Lower bounds from smaller clusters, for K⁺ K⁺ d̄ μ⁻

Four point charges move in continuous three-dimensional space, with H = Σ pᵢ²/2mᵢ + Σᵢ<ⱼ qᵢqⱼ/rᵢⱼ and ħ = 1. Particles 1 to 4 are d̄, K⁺, K⁺, μ⁻, with charges −1, +1, +1, −1 and masses 17.75, 4.672, 4.672, 1 in muon masses, so that energies are in muonic hartree. Only Coulomb forces act, and nothing decays. E is the bottom of the spectrum, at zero total momentum, with identical particles symmetric in space. Labels such as 12 name groups of particles. Bound E by splitting H.

Bounds are rounded outwards (lower ones down, upper ones up), with the hydrogen molecules' inverse masses rounded down. Gaps, and percentages of them, come from the printed numbers.

If H is split into pieces, E is at least the sum of their ground energies. An attraction −g/r with kinetic energy νk²/2, where the momentum k is conjugate to the separation, has the ground energy −g²/(2ν). An isolated pair has ν = 1/mᵢ + 1/mⱼ:
attracting pairs | g | ν | energy alone
12, 13 | 1 | 1/17.75 + 1/4.672 | −1.849
24, 34 | 1 | 1/4.672 + 1 | −0.4118

Drop the repulsions (14, 23) and divide each particle's kinetic energy equally among its attractions. Rounded down, the pairs get ν₁₂ = ν₁₃ = 0.1351; ν₂₄ = ν₃₄ = 0.6070, so E ≥ −½[2 × 1/0.1351 + 2 × 1/0.6070] ≥ −9.0494. Better, particle 1 gives 0.5 to 12 and 0.5 to 13; 2 gives all to 12; 3 gives all to 13; 4 gives 0.5 to 24 and 0.5 to 34. Then ν₁₂ = ν₁₃ = 0.2422; ν₂₄ = ν₃₄ = 0.5, and E ≥ −½[2 × 1/0.2422 + 2 × 1/0.5] ≥ −6.1289.

At zero total momentum p₁ can be eliminated, and any combination Σcₙpₙ with cⱼ − cᵢ = 1 (and c₁ = 0) is conjugate to the separation of i and j. A semidefinite program picks
k₁₂ = p₂ + 0.119p₃ + 0.339p₄, ν₁₂ = 0.257
k₁₃ = 0.119p₂ + p₃ + 0.339p₄, ν₁₃ = 0.257
k₂₄ = −0.111p₂ + 0.037p₃ + 0.889p₄, ν₂₄ = 0.63
k₃₄ = 0.037p₂ − 0.111p₃ + 0.889p₄, ν₃₄ = 0.63
To three decimals, Σνk² is 0.269p₂² + 0.269p₃² + 1.055p₄² + 0.112p₂·p₃ + 0.112p₂·p₄ + 0.112p₃·p₄, and twice the kinetic energy is 0.27p₂² + 0.27p₃² + 1.056p₄² + 0.113p₂·p₃ + 0.113p₂·p₄ + 0.113p₃·p₄. Unrounded, the latter minus the former is positive semidefinite. So E ≥ −½[2 × 1/0.257 + 2 × 1/0.63] ≥ −5.4784.

A triple can also keep part of a repulsion. Each takes a positive part of the kinetic form, which fixes its three ν (rounded here, with their shares of the isolated values; the rest of each is spent in triples that lack that pair). Its energy is at least inf (hφ)/φ for its Hamiltonian h and any φ > 0 (Barta). Here log φ is a polynomial of 255 terms in compactified distances, and Bernstein expansions verify the infimum. With optimized shares:
123: potential −0.75/r₁₂ − 0.75/r₁₃ + 0.81/r₂₃, with ν₁₂ = 0.1900 (70%), ν₁₃ = 0.1900 (70%), ν₂₃ = 0.2402 (56%). Its pair 12 alone would have −1.480, and the triple is above −1.49899.
124 (and likewise 134): potential −0.25/r₁₂ − 0.61/r₂₄ + 0.5/r₁₄, with ν₁₂ = 0.07953 (29%), ν₂₄ = 0.42987 (35%), ν₁₄ = 0.17882 (17%). Its pair 24 alone would have −0.4328, and the triple is above −0.43742.
234: potential −0.39/r₂₄ − 0.39/r₃₄ + 0.19/r₂₃, with ν₂₄ = 0.5686 (47%), ν₃₄ = 0.5686 (47%), ν₂₃ < 0.0001. Its pair 24 alone would have −0.1337, and the triple is above −0.25846.
So E ≥ −1.49899 − 2 × 0.43742 − 0.25846 ≥ −2.6323.

Alternatively, keep all six forces. At each distance R of its nuclei, a hydrogen molecule's electrons lie above the clamped curve W(R), which includes 1/R and is bounded below separately. Let −ε(s) be the resulting lower bound on the nuclear motion sk²/2 + W, so that ε(0) = 1.1746. Reversing all charges, let 2 and 3 play the molecule's electrons, with an inverse mass of at least a = 0.214, and keep only the relative motion of 1 and 4, whose inverse masses, rounded down, add up to ν = 1.05633. Scaling gives s = ν/a ≥ 4.9, and E ≥ −ε/a = −1.0118/0.214 ≥ −4.7281. Better, give a share θ of the whole potential to this molecule, with a = 0.2128, and the rest to a second, of opposite charges, in which 1 and 4 play the electrons, with inverse mass b = 0.05633. What is left lets the nuclei vibrate with s = (1.05633 − 2b)/a ≥ 4.4 and (0.428 − 2a)/b ≥ 0.042. So E ≥ −1.0118θ²/a − 1.1168(1 − θ)²/b, whose maximum, near θ = 0.807, is at least −3.8350. The value ε = 1.0118 isn't set by the well, but is all that is proved about W beyond R = 170.

From above, 200 correlated Gaussians give E ≤ −2.3541, in ball arithmetic. Relative to that energy:
pieces | E ≥ | gap | seconds
pairs, equal shares | −9.0494 | 284% | –
pairs, tuned shares | −6.1289 | 160% | –
pairs, mixed momenta | −5.4784 | 133% | 0.03
triples | −2.6323 | 12% | 110
one hydrogen molecule | −4.7281 | 101% | –
two hydrogen molecules | −3.8350 | 63% | –
Thus −2.6323 ≤ E ≤ −2.3541, from the row for triples. Triples close 91% of the gap that pairs leave.

The rest is uncertified. The triples' own trial energies add up to −2.5982, so up to about 12% of their gap comes from bounding them, and the rest from the splitting. With the repulsions dropped, the best triples would give about −5.39. In the Gaussian state the repulsion is 0.687 (14) and 1.17 (23), or 59% of the pairs' gap of 3.1243. Each triple's mean in that state exceeds its bound. The last column is the loss, relative to |E|, of the best splitting without that triple and its copies.
triple | mean | excess, over all copies | loss without it
123 | −1.46097 | 0.03802 | 54%
124 (×2) | −0.36266 | 0.14952 | 34%
234 | −0.16782 | 0.09064 | 7.5%

The relaxations' optimal ⟨1/r⟩, beside the Gaussian state's:
pairs | coupling | pairs' optimum | triples' optimum | Gaussians
12, 13 | −1 | 3.89 | 2.3 | 2.53
14 | +1 | dropped | 0.42 | 0.687
23 | +1 | dropped | 0.66 | 1.17
24, 34 | −1 | 1.59 | 0.81 | 0.750